C₃¹⁷⁺ as an isosceles triangle with an apex of 75°: a lower bound from the local energy, built term by term

An electron moves around these fixed nuclei, with positions (x, y, z) in bohr:
  1: charge 6 at (−0.127, 0, 0)
  2: charge 6 at (0.063, 0.146, 0)
  3: charge 6 at (0.063, −0.146, 0)
E is the ground-state energy. In atomic units, without the constant repulsion between the nuclei, H = −∇²/2 + V, where V is the sum over the nuclei of −(charge)/(distance from the nucleus). Write Δ for ∇².
A variational calculation with many Gaussians gives E ≈ −72.498 (computed). The task is to prove a lower bound without a basis set.

Terms that are alike share a coefficient, and are written as sums:
  Σ is over all the nuclei
  Σ_A is over nucleus 1
  Σ_B is over nuclei 2 and 3
  Σ_K is over the pairs (1, 2) and (1, 3), 0.24 apart
  Σ_L is over the pair (2, 3), 0.29 apart
  Σ_T is over the triple (1, 2, 3)
Inside a sum, a, b and d are the electron's distances from the first, second and third nucleus. So |∇a| = 1 and Δa = 2/a, and c = ∇a·∇b is the cosine of the angle between the directions to the two nuclei. Also r² = x² + y² + z².

The local energy of φ = exp(−S) is
  W = Hφ/φ = V + ΔS/2 − |∇S|²/2.
For any state ψ, integration by parts gives ⟨ψ|H − W|ψ⟩ = ∫|∇ψ − ψ∇φ/φ|²/2 ≥ 0, so E ≥ inf W (Barta's inequality). Here S must be finite inside the region. It may have cusps, but no kink across a surface, which would add a delta function to W. W is concave in the coefficients of S, so optimizing them is a convex problem with one constraint for each configuration, and only a few constraints are active. Adding a multiple of f to S changes W at the rate Δf/2 − ∇S·∇f. It can raise the best bound by at most its coefficient times the sum of these rates, weighted by the active constraints' Lagrange multipliers. Limits are for ε → 0⁺. Where W diverges, the constraint is that its leading coefficient is not negative, and the rates are those of that coefficient. The rates use the printed coefficients. Multipliers and optimized values are only computed. The multipliers add up to 1, apart from those where W diverges, and negligible ones are left out. “Proved” means that W ≥ the bound was verified for all configurations by interval arithmetic on boxes, with 1/r as a coordinate far away, and with each pole bounded through its coefficient. Proved bounds are rounded down, and the gaps and their percentages come from the bounds and E as printed.

Start with S = α Σ_A(a) + β Σ_B(a), a product of orbitals on all the nuclei. W's poles at the nuclei must not be negative, so α ≥ 6 and β ≥ 6. But far away all the ∇a are parallel, so |∇S|² tends to at least 324, and the best bound is only −162. S needs each cusp only near its own nucleus.

Each new term comes from a scan of simple ones, with additive constants sized from the variational calculation. Every candidate in turn is added, with all the coefficients roughly optimized, and one is picked by how close its bound comes to the computed E, with a penalty for a long formula. The other candidates shown are sampled afterwards, favouring those that gain, but leaving out any that beat it or nearly tie. Pairs of the candidates shown are tried too, though some may be skipped. A pair is kept only if it looks clearly better than those tried that include the term picked and have no tiny coefficient. The search also tries dropping a term that it added earlier. These tries are reported only when they are adopted.

Round 1. About 160 candidates are tried for a term γf, including these:
  f = Σ_A(ln(0.2 + a)), Δf = Σ_A(2/(a(0.2 + a)) − 1/(0.2 + a)²).
  f = Σ_A(a²/(0.5 + a)), Δf = Σ_A(6/(0.5 + a) − 6a/(0.5 + a)² + 2a²/(0.5 + a)³).
  f = ln(Σ(exp(−8a))), for which, with m for the sum, ∇m = Σ((−8 exp(−8a))∇a), Δm = Σ((64 − 16/a) exp(−8a)) and Δf = Δm/m − |∇m|²/m².
  f = Σ_L((a − b)⁴), Δf = Σ_L(8(a − b)³/a − 8(a − b)³/b + 24(1 − c)(a − b)²).
With all the coefficients optimized again:
  f | best γ | bound
  Σ_A(ln(0.2 + a)) | 0.47 | −137.5
  Σ_A(a²/(0.5 + a)) | −2.6 | −137.9
  ln(Σ(exp(−8a))) | −0.72 | −75.1
  Σ_L((a − b)⁴) | −31 | −112.8
Keep ln(Σ(exp(−8a))), so that S = α Σ_A(a) + β Σ_B(a) + γ ln(Σ(exp(−8a))).
With γ = −0.72, β = 1.5 and α = 1.78, E ≥ −75.2 is proved, which leaves a gap of 2.7 to the computed E.
At the optimum, the active constraints are:
  (1) (−0.107, 0.141, 0), 0.14 from nucleus 1: multiplier 0.49
  (2) (−0.01, 0, 0.12), 0.17 from nucleus 1: multiplier 0.35
  (3) (0.082, 0.191, 0), 0.049 from nucleus 2: multiplier 0.16

Round 2. About 140 candidates are tried for a term δf, including these:
  f = Σ_K(ln(a + b)), Δf = Σ_K(2/(a(a + b)) + 2/(b(a + b)) − 2(1 + c)/(a + b)²).
  f = Σ_K(b/(0.5 + a)), Δf = Σ_K(2/(b(0.5 + a)) − 2b/(a(0.5 + a)²) − 2c/(0.5 + a)² + 2b/(0.5 + a)³).
  f = Σ_T(ln(a + b + d)).
  f = y²/√(0.1 + r²), Δf = −7y²/((0.1 + r²)√(0.1 + r²)) + 3r²y²/((0.1 + r²)²√(0.1 + r²)) + 2/√(0.1 + r²).
  f = 1/Σ(a), for which, with m for the sum, ∇m = Σ((1)∇a), Δm = Σ(2/a) and Δf = 2|∇m|²/m³ − Δm/m².
With all the coefficients optimized again:
  f | rates at (1), (2), (3) | weighted sum | best δ | bound
  Σ_K(ln(a + b)) | −13, −6.8, −29 | −13 | −0.072 | −74.30
  Σ_K(b/(0.5 + a)) | −5.5, 3.3, 6.7 | −0.47 | −0.46 | −74.97
  Σ_T(ln(a + b + d)) | −8.3, −0.22, −12 | −6.1 | −0.14 | −74.46
  y²/√(0.1 + r²) | −2.9, 3.0, −7.3 | −1.5 | no gain (meaning under about 1% of what is left to gain)
  1/Σ(a) | 22, 10, 32 | 19 | 0.033 | −74.62
Keep Σ_K(ln(a + b)), so that S = α Σ_A(a) + β Σ_B(a) + γ ln(Σ(exp(−8a))) + δ Σ_K(ln(a + b)).
With δ = −0.07, γ = −0.74, β = 1.64 and α = 2.16, E ≥ −74.33 is proved, which leaves a gap of 1.8.
At the optimum, the active constraints are:
  (1) (−0.103, 0.152, 0), 0.15 from nucleus 1: multiplier 0.36
  (2) (0.1, 0.226, 0), 0.088 from nucleus 2: multiplier 0.35
  (3) (−0.01, 0, 0), 0.12 from nucleus 1: multiplier 0.19
  (4) (−0.05, 0.08, 0), 0.11 from nucleus 1: multiplier 0.1

Round 3. About 130 candidates are tried for a term ηf, including these:
  f = y²/(0.1 + r²)², Δf = 2/(0.1 + r²)² − 28y²/(0.1 + r²)³ + 24r²y²/(0.1 + r²)⁴.
  f = ln(Σ(1/(0.1 + a²))), for which, with m for the sum, ∇m = Σ((−2a/(0.1 + a²)²)∇a), Δm = Σ(8a²/(0.1 + a²)³ − 6/(0.1 + a²)²) and Δf = Δm/m − |∇m|²/m².
  f = Σ_L((a − b)⁴).
  f = Σ_T(ln(a² + b² + d²)).
  f = (x³ − 3xy²)/(0.01 + r²)², Δf = −36x³/(0.01 + r²)³ + 108xy²/(0.01 + r²)³ + 24r²x³/(0.01 + r²)⁴ − 72r²xy²/(0.01 + r²)⁴.
With all the coefficients optimized again:
  f | rates at (1), (2), (3), (4) | weighted sum | best η | bound
  y²/(0.1 + r²)² | −110, −110, 100, −19 | −61 | −0.0033 | −74.16
  ln(Σ(1/(0.1 + a²))) | −0.77, 6.9, −19, −15 | −3.0 | −0.078 | −74.12
  Σ_L((a − b)⁴) | 0.041, −0.69, 0, 0.13 | −0.21 | −2.3 | −74.09
  Σ_T(ln(a² + b² + d²)) | −19.0, −44.1, 135, 57.0 | 9.1 | no gain
  (x³ − 3xy²)/(0.01 + r²)² | −620, 260, 13, −1600 | −290 | −0.00055 | −74.23
Keep Σ_L((a − b)⁴), so that S = α Σ_A(a) + β Σ_B(a) + γ ln(Σ(exp(−8a))) + δ Σ_K(ln(a + b)) + η Σ_L((a − b)⁴).
With η = −2, δ = −0.07, γ = −0.7, β = 1.7 and α = 2.28, E ≥ −74.17 is proved, which leaves a gap of 1.7.
At the optimum, the active constraints are:
  (1) (−0.072, 0.114, 0), 0.13 from nucleus 1: multiplier 0.6
  (2) (0.143, 0.202, 0), 0.098 from nucleus 2: multiplier 0.35
  (3) (0.22, 0, 0), 0.21 from nuclei 2 and 3: multiplier 0.05

Round 4. About 130 candidates are tried for a term ζf, including these:
  f = Σ_K((a − b)⁴), Δf = Σ_K(8(a − b)³/a − 8(a − b)³/b + 24(1 − c)(a − b)²).
  f = Σ_K(ab/(0.05 + a + b)), Δf = Σ_K(2a/(b(0.05 + a + b)) + 2b/(a(0.05 + a + b)) + 2c/(0.05 + a + b) − 2a(2 + c)/(0.05 + a + b)² − 2b(2 + c)/(0.05 + a + b)² + 4ab(1 + c)/(0.05 + a + b)³).
  f = ln(Σ(1/(0.1 + a²))).
  f = x²/√(0.1 + r²), Δf = −7x²/((0.1 + r²)√(0.1 + r²)) + 3r²x²/((0.1 + r²)²√(0.1 + r²)) + 2/√(0.1 + r²).
One more from the sample is left out, because its weighted sum of rates is unreliable.
With all the coefficients optimized again:
  f | rates at (1), (2), (3) | weighted sum | best ζ | bound
  Σ_K((a − b)⁴) | 0.0087, −0.40, 0.036 | −0.13 | −4.9 | −73.55
  Σ_K(ab/(0.05 + a + b)) | 1.1, −4.4, −3.5 | −1.1 | −0.070 | −74.03
  ln(Σ(1/(0.1 + a²))) | −9.6, 7.3, 8.0 | −2.8 | −0.10 | −73.88
  x²/√(0.1 + r²) | 1.4, −3.0, −8.2 | −0.62 | −0.13 | −74.06
Keep Σ_K((a − b)⁴), so that S = α Σ_A(a) + β Σ_B(a) + γ ln(Σ(exp(−8a))) + δ Σ_K(ln(a + b)) + η Σ_L((a − b)⁴) + ζ Σ_K((a − b)⁴).
With ζ = −5, η = −3, δ = −0.06, γ = −0.63, β = 1.84 and α = 2.41, E ≥ −73.6 is proved, which leaves a gap of 1.1.
At the optimum, the active constraints are:
  (1) (0.091, 0.195, 0.086), 0.10 from nucleus 2: multiplier 0.46
  (2) (−0.067, 0.098, 0), 0.11 from nucleus 1: multiplier 0.45
  (3) (0.22, 0, 0), 0.21 from nuclei 2 and 3: multiplier 0.05
  (4) (−0.08, 0.12, 0.07), 0.15 from nucleus 1: multiplier 0.04

Round 5. About 130 candidates are tried for a term κf, including these:
  f = Σ_L(1/(a² + b²)), Δf = Σ_L(−12/(a² + b²)² + 8a²/(a² + b²)³ + 8b²/(a² + b²)³ + 16abc/(a² + b²)³).
  f = ln(Σ(1/(0.3 + a))), for which, with m for the sum, ∇m = Σ((−1/(0.3 + a)²)∇a), Δm = Σ(2/(0.3 + a)³ − 2/(a(0.3 + a)²)) and Δf = Δm/m − |∇m|²/m².
  f = Σ_K(1/(a² + b²)), Δf = Σ_K(−12/(a² + b²)² + 8a²/(a² + b²)³ + 8b²/(a² + b²)³ + 16abc/(a² + b²)³).
  f = Σ_L(ln(a + b)), Δf = Σ_L(2/(a(a + b)) + 2/(b(a + b)) − 2(1 + c)/(a + b)²).
With all the coefficients optimized again:
  f | rates at (1), (2), (3), (4) | weighted sum | best κ | bound
  Σ_L(1/(a² + b²)) | 390, 140, 440, 300 | 280 | 0.00076 | −73.37
  ln(Σ(1/(0.3 + a))) | 6.7, −5.9, 7.1, 1.4 | 0.84 | 0.44 | −73.28
  Σ_K(1/(a² + b²)) | 900, −3800, 670, 350 | −1200 | −0.00017 | −73.47
  Σ_L(ln(a + b)) | −19, 6.5, −13, −7.8 | −6.8 | −0.077 | −73.09
Keep Σ_L(ln(a + b)), so that S = α Σ_A(a) + β Σ_B(a) + γ ln(Σ(exp(−8a))) + δ Σ_K(ln(a + b)) + η Σ_L((a − b)⁴) + ζ Σ_K((a − b)⁴) + κ Σ_L(ln(a + b)).
With κ = −0.08, ζ = −4.6, η = −2.6, δ = −0.06, γ = −0.63, β = 2.01 and α = 2.42, E ≥ −73.12 is proved, which leaves a gap of 0.62.

In all, S = 2.42 Σ_A(a) + 2.01 Σ_B(a) − 0.63 ln(Σ(exp(−8a))) − 0.06 Σ_K(ln(a + b)) − 2.6 Σ_L((a − b)⁴) − 4.6 Σ_K((a − b)⁴) − 0.08 Σ_L(ln(a + b))
gives E ≥ −73.12. The gap is 0.86% of the binding energy, −E.